Exact dimer ground states of a spin-1 chain with two dimers per cell

Each cell n ∈ ℤ has spins aₙ, bₙ, cₙ and dₙ of length 1 (ħ = 1), in that order. With Tₙ = aₙ + bₙ and Uₙ = cₙ + dₙ,

H = D + λV, D = Σₙ [0.5 Tₙ² + 0.5 Uₙ²], V = Σₙ [cₙ·Tₙ₊₁ + cₙ·Tₙ − aₙ·Uₙ + bₙ·Uₙ].

Singlets on these dimers have energy 0. Bracket the range −λ₋ ≤ λ ≤ λ₊ in which no state is lower.

Bounds are rounded outwards (lower ones down, upper ones up), but values after ≈ are rounded to the nearest. Percentages come from the printed bounds.

If C is a spin, or a sum of spins, outside a dimer of total spin T, and has length at most ℓ, then −r T²/2 ≤ C·T ≤ ℓ T²/2, with r = 1 for ℓ = ½ and ℓ + 1 otherwise, the triplet being the worst case. H ≥ 0 as long as each dimer's term in D pays for its terms in λV.

For λ > 0, the terms of V, grouped by dimer, obey (cₙ₋₁ + cₙ)·Tₙ ≥ −3 Tₙ²/2 and bₙ·Uₙ − aₙ·Uₙ ≥ −(2 + 1) Uₙ²/2, so λ₊ ≥ 1/3. H is also the sum of the translates of

0.3 T₁² + 0.2 T₂² + 0.5 U₁² + λ[c₁·T₂ + c₁·T₁ − a₁·U₁ + b₁·U₁],

which on a₁…b₂ first turns negative at |λ| = 0.4849 for total spin 0, 0.4032 for 1, 0.4484 for 2 and 0.5367 for 3 (and no sooner for any other), so λ₊ ≥ 0.403.

Any state with ⟨λV⟩ < 0 wins once |λ| > ⟨D⟩/|⟨V⟩|. Trial states that gained little or nothing are left out. As a product state that repeats every two cells, couple b₁ + a₂ (spin 2) with c₁ to total spin 1, pointing down, so that, for example, ⟨b₁·c₁⟩ = −3/2, ⟨bᶻ₁⟩ = −3/4 and ⟨cᶻ₁⟩ = 1/2; likewise b₂ + a₃ with c₂, pointing up; point d₁ up and d₂ down. Per cell this has ⟨D⟩ = 63/16 and ⟨V⟩ = −45/8, so λ₊ ≤ 7/10 ≈ 0.7000. The best state of a finite run, with singlets elsewhere, gives λ₊ ≤ 0.4894 on a₁…d₁ (total spin 1), 0.4576 on c₁…d₂ (1) and 0.4366 on a₁…d₂ (1). Matrix-product states of bond dimension χ give λ₊ ≤ 0.9889/2.2745 ≤ 0.4348 (χ = 8) and 1.0082/2.3299 ≤ 0.4328 (χ = 16). The shares printed above for a₁…b₂ are rounded, so its optimized bound below is higher. Sharing each term among its copies in a cluster, equally or optimally, gives these lower bounds on λ₊:

best cluster tried of each length | equal shares | optimized | short of 0.4328 by | time
a₁…b₂ | 0.380 | 0.404 | 6.7% | 0.08 s
d₁…b₃ | 0.380 | 0.404 | 6.7% | 0.2 s
a₁…d₂ | 0.357 | 0.415 | 4.1% | 4 s

So 0.415 ≤ λ₊ ≤ 0.4328. The lower bound comes from the row a₁…d₂, and the upper from the state with χ = 16, by separate certificates that are not printed.

For λ < 0, the terms of −V, grouped by dimer, obey −(cₙ₋₁ + cₙ)·Tₙ ≥ −2 Tₙ²/2 and aₙ·Uₙ − bₙ·Uₙ ≥ −(2 + 1) Uₙ²/2, so λ₋ ≥ 1/3. H is also the sum of the translates of

0.31 T₁² + 0.19 T₂² + 0.5 U₁² + λ[c₁·T₂ + c₁·T₁ − a₁·U₁ + b₁·U₁],

which on a₁…b₂ first turns negative at |λ| = 0.4805 for total spin 1, 0.4811 for 2, 0.5612 for 3 and 0.6486 for 4 (and no sooner for any other), so λ₋ ≥ 0.48.

As a product state that repeats every cell, couple b₁ + d₁ (spin 2) with a₁ to total spin 1, pointing up, so that, for example, ⟨a₁·b₁⟩ = −3/2, ⟨bᶻ₁⟩ = 3/4 and ⟨aᶻ₁⟩ = −1/2; point c₁ up. Per cell this has ⟨D⟩ = 13/4 and ⟨V⟩ = 17/4, so λ₋ ≤ 13/17 ≈ 0.7647. Finite runs give λ₋ ≤ 0.5669 on a₁…d₁ (total spin 1), 0.5310 on c₁…d₂ (1) and 0.5118 on a₁…d₂ (1). Matrix-product states give λ₋ ≤ 1.4618/2.8936 ≤ 0.5052 (χ = 4) and 1.3947/2.8101 ≤ 0.4964 (χ = 8). Clusters give these lower bounds on λ₋:

best cluster tried of each length | equal shares | optimized | short of 0.4964 by | time
a₁…b₂ | 0.446 | 0.480 | 3.3% | 0.07 s
d₁…b₃ | 0.446 | 0.480 | 3.3% | 0.3 s
a₁…d₂ | 0.436 | 0.4886 | 1.6% | 3 s

So 0.4886 ≤ λ₋ ≤ 0.4964. The lower bound comes from the row a₁…d₂, and the upper from the state with χ = 8, by separate certificates that are not printed.